A Delsarte–Yudin test of a set of 12 × 12 product states as a ground state of −ln r on ℂP⁸

N = 144 pure states of a system with 9 levels act as classical particles. Unit vectors x and y have the distance r = √(1 − |⟨x,y⟩|²). The energy E sums −ln r over all 10296 pairs, and E₀ is its minimum. The candidate is the products of one each of a qutrit's 12 stabilizer states and a qutrit's 12 stabilizer states.

Bounds are rounded outwards (lower ones down, upper ones up). Unlike other decimals, differences from a bound (also as percentages) use its printed value.

Squared overlaps multiply. Within the factors they are 1 (×1), 1/3 (×9), 0 (×2); 1 (×1), 1/3 (×9), 0 (×2).

With t = |⟨x,y⟩|², a pair has f(t) = −½ ln(1 − t). The zonal polynomials of ℂP⁸ are P₁ = (9t − 1)/8, P₂ = (55t² − 20t + 1)/36, P₃ = (286t³ − 198t² + 33t − 1)/120, P₄ = (1365t⁴ − 1456t³ + 468t² − 48t + 1)/330, … Decimals are calculated from unrounded values, and then rounded.
t | partners n | f | P₁ | P₂ | P₃ | P₄
0 | 44 | 0 | −1/8 | 1/36 | −1/120 | 1/330
1/9 | 81 | 0.058892 | 0 | −11/729 | 56/10935 | −377/360855
1/3 | 18 | 0.20273 | 1/4 | 1/81 | −19/1620 | −1/4455
So E/N = ½ Σ n f = 4.2097. The candidate's structure factors S_k = 1 + Σ n P_k are S₁ = 0, S₂ = 11/9, S₃ = 113/135, S₄ = 4654/4455, so it's a 1-design. Any configuration's S_k are sums of squares, and for h = Σ c_k P_k,
2E/N = 144c₀ − h(1) + Σ n (f − h) + Σ_(k≥1) c_k S_k.
A bound needs h ≤ f and c₁, c₂, … ≥ 0.

Interpolating f at its own 0, 1/9, 1/9, 1/3, 1/3 gives Newton coefficients 0, 0.53002, 0.29229, 0.26773, 0.28609, and h = 0.062479 + 0.55481 P₁ + 0.29194 P₂ + 0.17369 P₃ + 0.069165 P₄. It proves E₀/N ≥ 3.922, and misses the candidate by (c₂S₂ + c₃S₃ + c₄S₄)/2 ≈ 0.29.

In an ideal 2-design, the 143 partners would have Σt = 15, Σt² = 11/5. Radau quadrature puts them at 0 and the root of 75t − 11, with weights 40.73, 102.27. The divided differences of f at 0, 11/75, 11/75 are
order 0: 0, 0.079303, 0.079303
order 1: 0.5407, 0.58594
order 2: 0.30844
Newton's products expand as
t = 1/9 + (8/9) P₁
t(t − 11/75) = 4/675 + (1432/7425) P₁ + (36/55) P₂
So h = 0.061905 + 0.54011 P₁ + 0.20189 P₂. The slack f − h = t(t − 11/75)² f⁽³⁾(ξ)/6 is nonnegative, like every derivative of f. Hence E₀/N ≥ (144c₀ − h(1))/2 ≈ (144 × 0.061905 − 0.8039)/2, and
4.055 ≤ E₀/N ≤ 4.210.

These bounds differ by 0.155, which is 60% of the 0.259 saved over random positions. Of the slack, 0.8% comes from t = 1/9, 19.3% from t = 1/3 and 79.9% from S₂. The candidate is not a ground state: numerical descent reaches a verified E/N ≤ 4.060, which is below the candidate's E/N by 0.150, or 97% of the gap. So 4.055 ≤ E₀/N ≤ 4.060.

Lower degrees give 3.96 (degree 1, contacts at 0.105).